Is the ground state in a magnetic field rotationally symmetric?

A particle in the plane has H = −∇² − BL + B²r²/4 + v, with L its angular momentum, B = 3 and v = r² − 8r. Let E(m) be its lowest energy with L = m. Without a field the ground state has m = 0. Prove or refute that it still has.

Bounds are rounded outwards (lower ones down, upper ones up). Differences and percentages come from the rounded numbers as printed.

For ψ = rᵐe^(imθ)f(r) with m ≥ 0, f is a radial function in 2m + 2 dimensions with V = v + B²r²/4 − mB, and E(−m) = E(m) + 2mB.

For m = 5, V = 13r²/4 − 8r − 15. The state f = e^(−a²r²/2) has ⟨rⁿ⁺²⟩/⟨rⁿ⟩ = (n + 12)/(2a²) and ⟨r⟩ = 693√π/(512a), and kinetic energy 6a². So ⟨H⟩ = 6a² + 39/(2a²) − 693√π/(64a) − 15, which has a minimum near a = 1.10, and a = 9/8 gives E(5) ≤ 243/32 + 416/27 − 77√π/8 − 15 < −9.05.

For m = 0, V = 13r²/4 − 8r. For real W(r), integrating ‖ψ′ + Wψ‖² by parts gives H = A†A + U, with A = d/dr + W and U = V + div W − W², where div W = W′ + W/r (it is enough to treat ψ that vanish near r = 0). As A†A ≥ 0, E(0) ≥ inf U, and a number lies under U if the difference can be written with no negative term. With W = ar, U = (13/4 − a²)r² − 8r + 2a, and inf U is largest near a = 0.546. For W = r/2,
  div W = 1 and W² = r²/4
  U = 3r² − 8r + 1
  U + 13/3 = 3r² − 8r + 16/3 = 3(r − 4/3)² ≥ 0
so E(0) ≥ −13/3 > −4.34.

So the claim is false. Uncertified, the levels for m = 0 to 5 are −3.361, −5.280, −6.597, −7.606, −8.419 and −9.094. The proved E(0) − E(5) ≥ −4.34 + 9.05 = 4.71 is 82% of the numerical difference.